Eleven spin-½ electrons on Haldane's sphere at 2l = 9 with V₁ repulsion, total spin 1/2

N = 11 spin-½ electrons share the 10 orbitals of one Landau level on a sphere, a finite shell with l = 9/2. That is one flux quantum below the value 2l = N − 1 of the ferromagnetic ν = 1 state. With n_m the number of pairs of angular momentum 2l − m (spin triplets for odd m, singlets otherwise), and Haldane's pseudopotentials V_m as coefficients,
H = n₁.
Bound the lowest energy E with total spin S = 1/2.

After allowing for any numerical error, bounds are rounded outwards (lower ones down, upper ones up), and the certificate's constant down. Gaps come from the printed numbers, and the shares of the excess are rounded to sum to 100%.

The 10 numbers n_m ≥ 0 sum to 55, of which S(S + 1)/2 + 3N(N − 2)/8 = 75/2 are triplets. Spread evenly over the pair states they give 14.17, the mean energy of all 27,720 states with S = S_z = 1/2. The best S = 1/2 vector in 3,067 occupation states (0.2 s) gives E ≤ 8.59. Gaps to the upper bound are given as shares of the 5.58 gained below that mean.

Minimizing ⟨H⟩ over mean n_m, under conditions that every state obeys, bounds E from below. The rank-k density multipole has the square G_k = 11 + 2 Σ R_k(m) n_m ≥ 0, where the 6j symbol in R_k(m) = 10(−1)^m{9/2 9/2 9−m; 9/2 9/2 k} makes it a polynomial in x = (9 − m)(10 − m)/49.5 − 1: R₁ = x, R₂ = (99 x² + 2 x − 33)/64. The spin density gives G′_k = 33 + 2 (Σ_triplet − 3 Σ_singlet) R_k n_m ≥ 0. The nine holes form h_m = n_m − (1/10) w_m ≥ 0 pairs in a channel of w_m states, so n₀ ≥ 19/10, n₁ ≥ 51/10, n₂ ≥ 3/2 and so on.
The G_k with k ≤ 9 leave the bound at the trivial 0.
Each row gives the bound, and the multipole that its minimum violates most (relative to its constant term), both from unrounded n_m.
conditions | E ≥ | gap | worst multipole | time
G_k, k ≤ 9 | 0.00 | 154% | G′₁ = −58 | 1 ms
all G_k, G′_k | 5.41 | 57% | all ≥ 0 | 3 ms
+ holes | 5.55 | 54% | all ≥ 0 | 4 ms

A rounded certificate for the full linear program subtracts
0.4271 G₁ + 0.2121 G₂ + 0.0217 G₅ + 0.1341 G₆ + 0.1325 G₇ + 0.1347 G′₁ + 0.0565 G′₂ + 0.1937 h₆ + 0.7153 (triplets − 75/2)
from H, leaving the constant 10.4472 and pair energies ≥ −0.0893. So E ≥ −55·0.0893 + 10.4472 ≥ 5.53. The best trial state's excess of 3.06 over that sits, by unrounded values, in G′₂ (22%), G′₁ (21%), G₂ (20%), G₆ (12%), G₇ (11%) and h₆ (7%), with the other 7% in smaller terms. The unrounded certificate, which isn't printed, proves the stronger 5.55.

For cubic O, O†O + OO† has no three-body part, so it constrains the n_m too. Its positivity for O = a†a†a† (T1: 22 blocks up to 3×3, 30 ms) gives 6.59 (gap 36%). Adding O = a†a†a (T2: 27 blocks up to 10×10, 80 ms) gives 7.78 (gap 15%). In all, 7.78 ≤ E ≤ 8.59, with the lower bound from the run with T2, whose own certificate isn't printed.

The mean n_m at each optimum, and the structure factor from all the unrounded n_m (uncertified):
m | x | spread evenly | linear program | + T1, T2 | best trial
0 | 0.82 | 6.05 | 7.70 | 6.67 | 6.42
1 | 0.45 | 14.17 | 5.55 | 7.78 | 8.59
2 | 0.13 | 4.77 | 2.35 | 4.53 | 4.71
3 | −0.15 | 10.83 | 21.52 | 17.45 | 16.48
4 | −0.39 | 3.50 | 5.56 | 3.78 | 3.65
5 | −0.60 | 7.50 | 6.44 | 7.52 | 7.27
6 | −0.76 | 2.23 | 0.70 | 1.64 | 1.76
7 | −0.88 | 4.17 | 2.55 | 3.67 | 3.99
8 | −0.96 | 0.95 | 1.19 | 0.88 | 0.96
9 | −1.00 | 0.83 | 1.43 | 1.08 | 1.17
G_k/11 for k = 1, …, 9, linear program: 0, 0, 1.89, 2.19, 0, 0, 0, 0.54, 0.55.
+ T1, T2: 0.02, 0.16, 1.38, 1.57, 0.51, 0.22, 0.16, 0.45, 0.48.
Best trial: 0.01, 0.26, 1.18, 1.48, 0.53, 0.26, 0.23, 0.49, 0.46.

The same conditions, spin by spin:
S | E ≥ | E ≤
1/2 | 7.78 | 8.59
3/2 | 8.97 | 10.47
5/2 | 11.02 | 12.90
7/2 | 13.90 | 15.53
9/2 | 17.77 | 18.71
So the ground state has S = 1/2. A Zeeman term −B S_z forces S = 9/2 when B > 4.81, and can't when 0 ≤ B < 2.43.